Ising model on the compressed body-centred tetragonal lattice, with J₁, J₂ and J₅

The infinite compressed body-centred tetragonal lattice consists of the integer points (x, y, z) with all three coordinates even or all odd, with metric R² = 2x² + 2y² + z². Each site has a spin σ = ±1, and H = Σ J σᵢσⱼ, counting each pair once, with couplings labelled by symmetry class.

class | R² | example | pairs per site
1 | 4 | (0,0,0) to (0,0,2) | 1
2 | 5 | (0,0,0) to (1,1,1) | 4
5 | 13 | (0,0,0) to (1,1,3) | 4

Bound the ground-state energy per site, E₀, for (J₁, J₂, J₅) = (1, −1, 1), (4, 3, −1) and (8, −2, −1).

With spatial averages C = ⟨σᵢσⱼ⟩, the energy per site is E = J₁C₁ + 4J₂C₂ + 4J₅C₅. An inequality that holds in every state of a small cluster can be averaged over all the cluster's symmetry images. That makes it a linear constraint on these moments in any configuration, periodic or not. Below, a, b, c, … are the values on a cluster's sites, in order, and brackets give the classes of their pairs. Each step adds a constraint that the last optimum violates, and minimizes E again. The steps were picked from a wider search, with the final certificate known.

For (1, −1, 1), E = C₁ − 4C₂ + 4C₅. Term by term, E ≥ −9 at the moments (C₁, C₂, C₅) = (−1, 1, −1).
On the triangle a (0,0,0), b (1,1,1), c (0,0,2) [ac in class 1; ab, bc in 2], ⟨(a−b+c)²⟩ = 3 + 2C₁ − 4C₂ ≥ 1, as the sum is odd, so L₁ = 1 + C₁ − 2C₂ ≥ 0. It was −2 at the last optimum; now linear programming gives E ≥ −7 at (1, 1, −1).
On the triangle a (0,0,−2), b (0,0,0), c (1,1,1) [ab in 1; bc in 2; ac in 5], (a−b+c)² ≥ 1 gives L₂ = 1 − C₁ − C₂ + C₅ ≥ 0. It was −2; now E ≥ −17/3 at (−1/3, 1/3, −1).
The certificate is E + 17/3 = (5/3)L₁ + (2/3)L₂ + (10/3)(1 + C₅), in which no term is negative. From above, a search of periodic cells suggests σ = −1 only where z ≡ 0, 1, 2 mod 6 (6-site cell). Per cell 4 of 6, 8 of 24 and 24 of 24 pairs are antiparallel, which matches the optimum, so E₀ = −17/3.
Relative to the ordering energy (a uniformly random configuration’s energy minus this one’s), 17/3, the gap went 59%, 24%, 0, and dropping one constraint reopens it to 59% (L₁) or 24% (L₂). For general couplings the multipliers are (J₁ − 4J₂)/3 on L₁, (−2J₁ − 4J₂)/3 on L₂ and (2J₁ + 4J₂ + 12J₅)/3 on (1 + C₅). Varying J₅ alone, the proof holds for J₅ ≥ 1/6. Below 1/6 the structure is beaten by σ = +1 everywhere, with moments (1, 1, 1).

For (4, 3, −1), E = 4C₁ + 12C₂ − 4C₅. With L₁ and L₂, E ≥ −20 at (−1, −1, 1).
On the sites of L₁, (a+b+c)² ≥ 1 gives L₃ = 1 + C₁ + 2C₂ ≥ 0. It was −2; now E ≥ −12 at (1, −1, 1).
On the sites of L₂, (b+c−a)² ≥ 1 gives L₄ = 1 − C₁ + C₂ − C₅ ≥ 0. It was −2; now E ≥ −28/3 at (−1/3, −1/3, 1).
The certificate is E + 28/3 = (16/3)L₃ + (4/3)L₄ + (8/3)(1 − C₅). Take σ = +1 only where z ≡ 0 mod 3 (3-site cell). Per cell 2 of 3, 8 of 12 and 0 of 12 pairs are antiparallel, which matches the optimum, so E₀ = −28/3.
Relative to the ordering energy, 28/3, the gap went 114%, 29%, 0, and dropping one constraint reopens it to 114% (L₃) or 29% (L₄). As C₂ = −1/3 + (1/3)L₃ + (1/3)L₄ − (1/3)(1 − C₅), any configuration within ε of E₀ has −1/3 − (1/8)ε ≤ C₂ ≤ −1/3 + (1/4)ε.

For (8, −2, −1), E = 8C₁ − 8C₂ − 4C₅. With L₁ to L₄, E ≥ −12 at (−1, 0, 1).
On the sites of L₂, (a+b−c)² ≥ 1 gives L₅ = 1 + C₁ − C₂ − C₅ ≥ 0. It was −1; now E ≥ −8 at (−1, 0, 0).
The certificate is E + 8 = 2L₁ + 4L₅ + 2(1 + C₁). Take σ = −1 only where x − z ≡ 0 mod 4 (2-site cell). Per cell 2 of 2, 4 of 8 and 4 of 8 pairs are antiparallel, which matches the optimum, so E₀ = −8.
Relative to the ordering energy, 8, the gap went 50%, 0, and dropping one constraint reopens it to 50% (L₁) or 50% (L₅). The simpler choice of σ = +1 everywhere has moments (1, 1, 1), so the certificate's nonzero term is 1 + C₁ = 2, and it lies 2·2 = 4 above the lower bound.

The searches whose results were kept took under 0.01 s, with candidate clusters and inequalities already listed.